Second-order bounds on the valence population of Al in AlS

AlS has a bond of 2.05 Å, with z pointing from Al to S. Ĥ is the Coulomb Hamiltonian of 9 electrons (20 more are frozen) in 8 orbitals: 7σ² 8σ² 3π⁴ 9σ¹ of Hartree–Fock (ROHF) in cc-pVTZ, and the 3 virtual combinations closest to the STO-3G space. Its rounded integrals define a finite-basis problem, not the continuum one. Energies are in Eh, with totals counted from E(ROHF) = −639.475 Eh. The spin-averaged Fock levels are 7σ −0.865 (86% on S), 8σ −0.447 (61% on S), 3π −0.342 (87% on S), 9σ −0.203 (84% on Al), 4π 0.242 (87% on Al) and 10σ 0.507 (63% on Al). Percentages are uncertified weights of orbitals on atoms and, below, of vectors in excitations i → a of the ROHF determinant (only the largest are listed).

ψ is the lowest of 616 ²A₁ states (in C₂v), and A is the valence population of Al, the number of electrons in its atomic orbitals. Operators are projected on these states. Atomic orbitals are the valence STO-3G functions, projected on the active orbitals and Löwdin-orthogonalized. Enclose ⟨A⟩ in ψ with a width quadratic in the error of the trial states φ: Ritz vectors in the Hartree–Fock determinant's Krylov spaces. A sharp floor under the second level may be used. Bounds are rounded outwards. Widths are taken from the printed bounds; other table entries, intermediate steps and diagnostics use unrounded values.

As exceptions, shares of the width and ratios quoted in the text come from the printed numbers. The bound s on the sine of φ's angle to ψ is rounded up.

The one-electron matrix of A has the rounded eigenvalues 0 (×4), 1 (×4). Filling the unrounded ones from either end with 5 up spins and 4 down spins gives A₋ = 1 ≤ A ≤ A₊ = 8. The second ²A₁ level (85% 8σ → 9σ), rounded down, is β = 0.110. A verified Cholesky factorization of Ĥ − β plus a rank-one term proves that only ψ lies below it (this step needs the whole matrix, and is not timed below). Let E and a be the means in φ, r = (Ĥ − E)φ, σ = ‖r‖ and f = (A − a)φ. By Temple and Eckart, the sine of φ's angle to ψ is at most s = σ/√(σ² + (β − E)²).

For x ⊥ φ, subtracting [Ĥ, |x⟩⟨φ| − |φ⟩⟨x|] from A leaves ⟨A⟩ unchanged since ψ is an eigenstate (the hypervirial theorem). In φ, the mean becomes a′ = a − 2⟨r, x⟩ and the spread ρ = ‖f − Kx‖, where K is Ĥ − E projected off φ. Splitting ψ along and across φ then puts ⟨A⟩ between a′ ∓ 2sρ + s²(A∓ − a′ ∓ 2σ‖x‖), and solving Kx ≈ f removes the term linear in s.

Krylov 12 has E = −0.0405 and σ = 0.004298, so s = 0.004298/√(0.004298² + 0.1505²) ≈ 0.0286. It has a = 2.53251, ‖f‖ = 0.8164 and ⟨r, f⟩ = 0.000141. On f, K has mean 0.66892 and root mean square 0.71710, so the best multiple is x = (0.66892/0.71710²) f = 1.30 f, with ρ = 0.8164×√(1 − (0.66892/0.71710)²) ≈ 0.294. With x minimizing ρ among m vectors f, Kf, …:
m | ms | ρ | ‖x‖ | a′ | 2sρ | lower | upper
0 | – | 0.816 | 0 | 2.53251 | 0.0466 | 2.484 | 2.584
1 | 5 | 0.294 | 1.06 | 2.53214 | 0.0168 | 2.514 | 2.554
2 | 16 | 0.188 | 1.27 | 2.53216 | 0.0107 | 2.520 | 2.548
4 | 28 | 0.0874 | 1.45 | 2.53189 | 0.00499 | 2.525 | 2.542
8 | 43 | 0.0283 | 1.55 | 2.53200 | 0.00162 | 2.5291 | 2.5381
16 | 63 | 0.00232 | 1.59 | 2.53252 | 0.000132 | 2.5311 | 2.5372
32 | 93 | 2.62×10⁻⁷ | 1.59 | 2.53253 | 1.50×10⁻⁸ | 2.5312 | 2.5371

At m = 16 the bounds are 2.53252 − 0.000132 − 0.000816×(1.533 + 0.014) and 2.53252 + 0.000132 + 0.000816×(5.467 + 0.014). The two terms in ρ are then 4.3% of the width, against 93% at m = 0. The last x is 53% 3π → 4π, 27% 8σ → 9σ and 7.6% 8σ → 10σ, and its largest contributions to a′ − a are −0.0024 (3π → 4π), 0.0018 (8σ → 9σ) and 0.00071 (8σ → 10σ).

Diagonalization gives 2.53254, from which these errors are counted. Each row uses the first m within 15% of its best width (before clipping to A's range), and the last column divides its width by 0.100, the distance from ROHF's 2.433 to the uncertified true 2.533 (A₋ or A₊ marks a bound no better than that):
φ | dimension | σ | s | error of a | of the last a′ | width at m = 0 | m used | lower | upper | relative width
ROHF | 1 | 0.206 | 0.883 | −0.10 | 0.024 | 7.0 | 1 | A₋ | A₊ | 70
Krylov 2 | 2 | 0.0975 | 0.566 | −0.080 | 0.0044 | 4.2 | 4 | 1.7 | 4.6 | 29
Krylov 4 | 4 | 0.0426 | 0.276 | −0.046 | −0.00024 | 1.5 | 8 | 2.38 | 2.98 | 6.0
Krylov 6 | 6 | 0.0255 | 0.168 | −0.020 | −0.00043 | 0.75 | 8 | 2.47 | 2.70 | 2.3
Krylov 8 | 8 | 0.0131 | 0.0867 | −0.0052 | −0.00019 | 0.35 | 16 | 2.520 | 2.575 | 0.55
Krylov 12 | 12 | 0.00430 | 0.0286 | −3.8×10⁻⁵ | −1.3×10⁻⁵ | 0.10 | 16 | 2.5311 | 2.5372 | 0.061
Krylov 16 | 16 | 0.00161 | 0.0107 | −4.1×10⁻⁵ | −1.6×10⁻⁶ | 0.037 | 16 | 2.53231 | 2.53321 | 0.0090

From Krylov 2 to Krylov 16, s falls 53-fold, the plain width 110-fold and the corrected one 3200-fold. The ROHF value, 2.432593, is first excluded by Krylov 6, and Krylov 16 proves that correlation in this space raises ⟨A⟩ by 0.09971 to 0.10062. The net charge on Al, 3 − ⟨A⟩, lies in [0.46679, 0.46769]. Of the uncertified shift, 0.100, changes of occupation (chiefly 8σ −0.038, 3π −0.041, 9σ +0.009, 4π +0.052 and 10σ +0.022) supply 0.045. The other 0.055 is off-diagonal, A_pq times the density matrix, with its largest terms from 3π–4π (4×0.339×0.0401 ≈ 0.054), 8σ–9σ (2×0.288×0.0509 ≈ 0.029) and 9σ–10σ (2×0.219×(−0.0347) ≈ −0.015).

Changing Al–S from 2.05 Å, with new orbitals, Krylov 16 gives:
Al–S | ROHF | range | s | m | ρ | a′ | lower | upper
1.80 Å | 2.52 | [1, 8] | 0.0055 | 16 | 0.0014 | 2.61435 | 2.61429 | 2.61454
2.40 Å | 2.42 | [1, 8] | 0.020 | 16 | 0.0038 | 2.4450 | 2.4442 | 2.4473
2.80 Å | 2.3 | [1, 8] | 0.0085 | 16 | 0.0016 | 2.32613 | 2.32600 | 2.32656
3.30 Å | 2.19 | [1, 8] | 0.0034 | 32 | 3.4×10⁻⁶ | 2.204910 | 2.204896 | 2.204975

So ⟨A⟩ falls at each step from 1.80 Å to 3.30 Å.